Valence bonds for a Heisenberg magnet on a graph of five sites and five bonds

Site i has spin sᵢ and spin vector Sᵢ (ħ = 1). Enclose the lowest level E₀ of total spin 1/2, for
  (a) H = S₁·S₂ + S₁·S₃ + S₂·S₄ + S₃·S₄ + S₄·S₅, with all spins 1/2
  (b) H = S₁·S₂ + S₁·S₃ + 2S₂·S₄ + 2S₃·S₄ + S₄·S₅, with all spins 1/2
  (c) H = 3S₁·S₂ + 3S₁·S₃ + S₂·S₄ + S₃·S₄ + S₄·S₅, with all spins 1/2
  (d) H = 3S₁·S₂ + 3S₁·S₃ + 3S₂·S₄ + 3S₃·S₄ + 2S₄·S₅, with all spins 1/2

Bounds, including those on percentages, are rounded outwards (lower ones down, upper ones up). Percentages come from the rounded numbers as printed.

(a) Let (i j) be the singlet ↑ᵢ↓ⱼ − ↓ᵢ↑ⱼ, and let the unpaired spin point up. A basis is a = (1 2)(3 4), b = (2 3)(4 5), c = (1 2)(4 5), d = (1 4)(2 3), e = (2 5)(3 4). The operator Tᵢⱼ = ½ − 2Sᵢ·Sⱼ is 1 minus the swap, and crossed bonds reduce by (1 3)(2 4) = (1 2)(3 4) + (1 4)(2 3) and (1 3)↑₂ = (1 2)↑₃ + (2 3)↑₁. It turns a, b, c, d, e into
  T₁₂: 2a, −c, 2c, −a, −a
  T₁₃: a + d, b + c, b + c, a + d, −a − b − c − d
  T₂₄: a + d, b + e, −a − b − d − e, a + d, b + e
  T₃₄: 2a, −e, −a, −a, 2e
  T₄₅: −c, 2b, 2c, −b, −b
Here H = 5/4 + K/2 with K = −T₁₂ − T₁₃ − T₂₄ − T₃₄ − T₄₅, and
  Ka = −6a + c − 2d
  Kb = −4b
  Kc = 2a − 5c + d + e
  Kd = b − 2d
  Ke = 2a + b + c + d − 3e

The characteristic polynomial is x⁵ + 20x⁴ + 152x³ + 548x² + 936x + 608 = (x + 2)(x + 4)(x³ + 14x² + 60x + 76). At x = −6.91 − u, x³ + 14x² + 60x + 76 is −(u³ + 6.73u² + 9.7643u + 0.0659…), which has no zero for u ≥ 0, and at x = −6.9 it has the other sign, 0.031. The factor x + 4 vanishes at −4 and x + 2 vanishes at −2. So the lowest root lies between −6.91 and −6.9. Hence −2.205 ≤ E₀ ≤ −2.2. The best single pairing, (1 3)(4 5), has −3/2, so resonance supplies between 31% and 32% of E₀.

(b) Here H = 7/4 + K/2 with K = −T₁₂ − T₁₃ − 2T₂₄ − 2T₃₄ − T₄₅, and
  Ka = −9a + c − 3d
  Kb = −5b
  Kc = 4a + b − 5c + 2d + 2e
  Kd = b − 3d
  Ke = 2a + c + d − 6e

The characteristic polynomial is x⁵ + 28x⁴ + 298x³ + 1508x² + 3637x + 3360 = (x + 3)(x + 5)(x + 7)(x² + 13x + 32). The lowest root is −13/2 − √41/2 ≈ −9.7016. Hence E₀ = −3/2 − √41/4 ≈ −3.1008. The best single pairing, (1 2)(3 4), has −9/4, so resonance supplies about 27% of E₀.

(c) Here H = 9/4 + K/2 with K = −3T₁₂ − 3T₁₃ − T₂₄ − T₃₄ − T₄₅, and
  Ka = −12a + c − 4d
  Kb = −6b
  Kc = 2a − 2b − 11c + d + e
  Kd = b − 4d
  Ke = 6a + 3b + 3c + 3d − 3e

The characteristic polynomial is x⁵ + 36x⁴ + 480x³ + 2932x² + 8184x + 8352 = (x + 4)(x + 6)(x³ + 26x² + 196x + 348). At x = −12.89 − u, x³ + 26x² + 196x + 348 is −(u³ + 12.67u² + 24.1763u + 0.185…), and at x = −12.88 it is about 0.055. The factor x + 6 vanishes at −6 and x + 4 vanishes at −4. So the lowest root lies between −12.89 and −12.88. Hence −4.195 ≤ E₀ ≤ −4.19. The best single pairing, (1 3)(2 4), has −3, so resonance supplies between 28% and 29% of E₀.

(d) Here H = 7/2 + K/2 with K = −3T₁₂ − 3T₁₃ − 3T₂₄ − 3T₃₄ − 2T₄₅, and
  Ka = −18a + 2c − 6d
  Kb = −10b
  Kc = 6a − 13c + 3d + 3e
  Kd = 2b − 6d
  Ke = 6a + 2b + 3c + 3d − 9e

The characteristic polynomial is x⁵ + 56x⁴ + 1192x³ + 12072x² + 58320x + 108000 = (x + 6)(x + 10)(x³ + 40x² + 492x + 1800). At x = −19.52 − u, x³ + 40x² + 492x + 1800 is −(u³ + 18.56u² + 73.4912u + 0.337…), and at x = −19.51 it is about 0.40. The factor x + 10 vanishes at −10 and x + 6 vanishes at −6. So the lowest root lies between −19.52 and −19.51. Hence −6.26 ≤ E₀ ≤ −6.255. The best single pairing, (1 3)(2 4), has −9/2, so resonance supplies between 28% and 29% of E₀.